Hydrogen in a spherical cavity: Temple and Lehmann bounds

In atomic units, H = −½∇² − 1/r acts in the 3D continuum region r < 4, with ψ = 0 at r = 4. Enclose E, the lowest level with ℓ = 1. Levels are counted within that sector.

Bounds, including intermediate ones, are rounded outwards (lower ones down, upper ones up). Gaps and percentages come from the printed numbers.

If E < ρ ≤ E₂, the second level, then (H − E)(H − ρ) ≥ 0. That gives Temple's E ≥ ⟨H⟩ − variance/(ρ − ⟨H⟩) whenever ⟨H⟩ < ρ. Removing the wall at r = 4 lowers every level, to the Coulomb level n = 1 + 2 = 3, so E₂ ≥ −1²/(2·3²) ≥ −0.05556. A share 0.26 of the kinetic energy holds −1/r above its level n = 2, −0.125/0.26. The other 0.74 sees the empty cavity, whose second level exceeds 1.864, so E₂ ≥ 0.74·1.864 − 0.125/0.26 ≥ 0.8985. The tangent 1/r ≤ (5/8)/r² + 2/5 turns the empty cavity's Bessel order 3/2 into 1. That function's second positive zero exceeds 7.015, so E₂ ≥ 7.015²/32 − 2/5 ≥ 1.137. Rounding down, take ρ = 1.1.

Put r = 4x and write the radial function as r f(x). On 0 < x < 1,
  Hf = [−x f″ − 4f′ − 8f]/(32x).
The measure is x⁴ dx, and f needs f(1) = 0. The first three basis functions are
  f₁ = 1 − x,  Hf₁ = −(1/8)/x + 1/4
  f₂ = x − x²,  Hf₂ = −(1/8)/x + 1/16 + (1/4)x
  f₃ = x² − x³,  Hf₃ = −5/16 + (5/16)x + (1/4)x²
i, j | ⟨fᵢ, fⱼ⟩ | ⟨fᵢ, Hfⱼ⟩ | ⟨Hfᵢ, Hfⱼ⟩
1, 1 | 1/105 | 1/480 | 1/480
1, 2 | 1/168 | 1/560 | 7/2560
2, 2 | 1/252 | 1/560 | 5/1344
1, 3 | 1/252 | 1/672 | 11/3584
2, 3 | 1/360 | 13/8064 | 23/5376
3, 3 | 1/495 | 31/20160 | 41/8064

Alone, f₁ has ⟨H⟩ = 7/32 ≈ 0.2188 and variance 0.1709. Subtracting 0.1709/0.8812 ≈ 0.1939 gives E ≥ 0.024.
The 2×2 secular equation 40ε² − 68ε + 9 = 0 has roots 0.14467 and 1.5554 (rounded up), so E ≤ 0.14467. Lehmann's vector, which maximizes the Temple bound, is near
  f = 3f₁ − 2f₂ = 3 − 5x + 2x²,
  Hf = −(1/8)/x + 5/8 − ½x,
with ⟨H⟩ = 45/304 ≈ 0.148026 and variance 0.0052264. Subtracting 0.0052264/0.95197 ≈ 0.005490 gives E ≥ 0.14253.
The 3×3 secular equation 4096ε³ − 21888ε² + 23520ε − 2937 = 0 has roots 0.14353, 1.2717 and 3.9286 (rounded up), so E ≤ 0.14353. Lehmann's vector is near
  f = 21f₁ − 22f₂ + 6f₃ = 21 − 43x + 28x² − 6x³,
  Hf = (1/8)/x + 2 − (29/8)x + (3/2)x²,
with ⟨H⟩ = 15279/106448 ≈ 0.1435349 and variance 1.344e-5. Subtracting 1.344e-5/0.9565 ≈ 0.0000141 gives E ≥ 0.1435208.

More polynomials close the gap, which is given relative to Δ = E₂ − E ≈ 1.12:
functions | Ritz upper | Temple with Ritz's vector | Lehmann lower | gap/Δ | seconds
1 | 0.22 | 0.02 | 0.02 | 0.18 | 0.001
2 | 0.1447 | 0.1374 | 0.1427 | 0.0018 | 0.002
3 | 0.1435286 | 0.1435175 | 0.1435211 | 6.7e-6 | 0.002
4 | 0.1435273 | 0.1435231 | 0.1435254 | 1.7e-6 | 0.003
6 | 0.143527083719 | 0.143527083521 | 0.143527083622 | 8.7e-11 | 0.006

The lower bound that each floor gives, with three functions (the last is min Hψ/ψ for a polynomial with one node):
floor | ρ | Lehmann
free atom | −0.05556 | no bound
shared kinetic energy | 0.8985 | 0.14351810
inverse-square tangent | 1.137 | 0.14352174
local energy | 1.26 | 0.14352587
At ρ = 1.1, raising the lower bound from 0.1435211 to 0.143527083622 closes 80% of the 3-function gap.

The sector's lowest level of H + gr² is concave in g, with slope ⟨r²⟩. Local-energy bounds put it above 0.148708 at g = 0.001, above 0.138331 at g = −0.001 and below 0.143528 at g = 0. The two chords give 5.180 ≤ ⟨r²⟩ ≤ 5.197.